Two-sided bounds on the ionization energies of FBO

FBO is linear, in the order F–B–O along z. It has F–B = 1.29 Å and B–O = 1.21 Å. Ĥ is the Coulomb Hamiltonian of 10 electrons (12 more are frozen) in 9 orbitals: 1π⁴ 7σ² 2π⁴ of Hartree–Fock (RHF) in cc-pVDZ, and the 4 virtual combinations closest to the STO-3G space. Its rounded integrals define a finite-basis problem, not the continuum one. Energies are in eV, with totals counted from E(RHF) = −199.082 Eh. The Fock levels are 1π −20.64 (89% on F), 7σ −17.22 (89% on O), 2π −14.10 (77% on O), 3π 8.40 (72% on B), 8σ 9.91 (69% on B) and 9σ 31.63 (63% on B). Percentages are uncertified weights of orbitals on atoms and, below, of vectors in excitations i → a of the RHF determinant (only the largest are listed).

ψ is the lowest of 1386 ¹A₁ states (in C₂v). Bound the vertical ionization energies I₁ ≤ I₂ ≤ …, counted within each symmetry, to ²B₂ and ²A₁ states of FBO⁺ in the same orbitals, with trial spaces of up to n + 1 holes and n particles (1h, 2h1p, …) and sharp floors under higher levels. Bounds are rounded outwards. Widths are taken from the printed bounds; other table entries, intermediate steps and diagnostics use unrounded values.

As exceptions, the intervals for I + ε and comparisons between bounds come from the printed numbers. In the tables, the Ritz value θ₁ is an upper bound, and so is rounded up.

A converged Temple bound fixes ψ's energy at −1.8862. Counted from there, Ritz values θ_j are upper bounds on I_j. Let W be the Gram matrix of their residuals, with W₁₁ = σ₁². Let β_m be level m + 1, rounded down after an untimed diagonalization and proved by a Cholesky factorization, so that I_(m+1) ≥ β_m. If θ_m < β_m, the eigenvalues of the m×m matrix θ_j δ_jk − W_jk/√((β_m − θ_j)(β_m − θ_k)) are lower bounds on I₁ to I_m (Lehmann; Temple for m = 1).

²B₂ has 2212 states, beginning with 93% 2π hole, 88% 1π hole, 61% 2π² → 3π and 51% 2π² → 3π, and β₁ = 19.05, β₂ = 25.92 and β₃ = 26.73. The bare 2π hole has θ = 14.101 + 1.886, and 42% of its variance is from 2h1p terms; its largest part is 30% 2π² → 3π. At 3h2p, θ₁ = 13.819, θ₂ = 19.183, W₁₁ = 11.69, W₂₂ = 9.910 and |W₁₂| = 0.3707. Temple gives I₁ ≥ 13.819 − 11.69/(19.05 − 13.819) ≈ 11.58. For m = 2 the diagonal is 13.819 − 11.69/12.101 = 12.85 and 19.183 − 9.910/6.737 = 17.71, and the coupling 0.3707/√(12.101×6.737) = 0.0411, so I₁ ≥ 12.85 and I₂ ≥ 17.71.
space | size | ms | θ₁ | σ₁ | I₁ ≥ (m = 1) | I₁ ≥ (m = 2) | I₁ ≥ (m = 3) | I₂ without β₁
1h | 2 | 10 | 15.99 | 9.95 | −16.33 | −12.47 | – | [6.10, 22.53]
2h1p | 27 | 15 | 14.41 | 5.82 | 7.11 | 1.13 | – | [11.61, 21.18]
3h2p | 203 | 18 | 13.82 | 3.42 | 11.58 | 12.85 | −20.76 | [17.71, 19.19]
4h3p | 728 | 65 | 13.669 | 0.951 | 13.500 | 13.592 | 13.596 | [18.38, 19.13]
5h4p | 1484 | 440 | 13.6594 | 0.322 | 13.6400 | 13.6507 | 13.6513 | [18.962, 19.057]
6h5p | 2009 | 1300 | 13.6585 | 0.0271 | 13.6583 | 13.6584 | 13.6584 | [19.0489, 19.0502]
At 5h4p, m = 3 is 2.4 times as tight as Temple. At 3h2p, m = 3 is 15 times looser than Temple.

²A₁ has 2212 states, beginning with 92% 7σ hole, 64% 1π 2π → 8σ, 74% 1π 2π → 8σ and 88% 1π 2π → 8σ, and β₁ = 26.98, β₂ = 27.23 and β₃ = 28.19. The bare 7σ hole has θ = 17.216 + 1.886, and 50% of its variance is from 2h1p terms; its largest part is 42% 7σ 2π → 3π. At 2h1p, Temple gives I₁ ≥ 16.809 − 5.330²/(26.98 − 16.809) ≈ 14.01.
space | size | ms | θ₁ | σ₁ | I₁ ≥ (m = 1) | I₁ ≥ (m = 2) | I₁ ≥ (m = 3)
1h | 1 | 5 | 19.11 | 11.4 | 2.56 | – | –
2h1p | 27 | 15 | 16.81 | 5.33 | 14.01 | – | –
3h2p | 201 | 19 | 16.37 | 3.83 | 14.98 | – | −24.29
4h3p | 731 | 74 | 16.17 | 1.24 | 16.02 | −51.92 | 15.62
5h4p | 1481 | 510 | 16.1480 | 0.235 | 16.1428 | 16.1429 | 16.1433
6h5p | 2011 | 1400 | 16.1475 | 0.0416 | 16.1472 | 16.1472 | 16.1473
At 4h3p, m = 2 is 450 times looser than Temple.

The best bounds, including those from β, compare with Koopmans' theorem (ε is the Fock level, as rounded) as follows, for the distinct tabulated levels enclosed to within 2 eV:
state | largest part | I | width/I | Koopmans' −ε | I + ε
1 ²B₂ | 93% 2π hole | [13.6584, 13.6585] | 0.00073% | 14.10 | [−0.4416, −0.4415]
1 ²A₁ | 92% 7σ hole | [16.1473, 16.1475] | 0.0012% | 17.22 | [−1.0727, −1.0725]
2 ²B₂ | 88% 1π hole | [19.05, 19.0502] | 0.0010% | 20.64 | [−1.5900, −1.5898]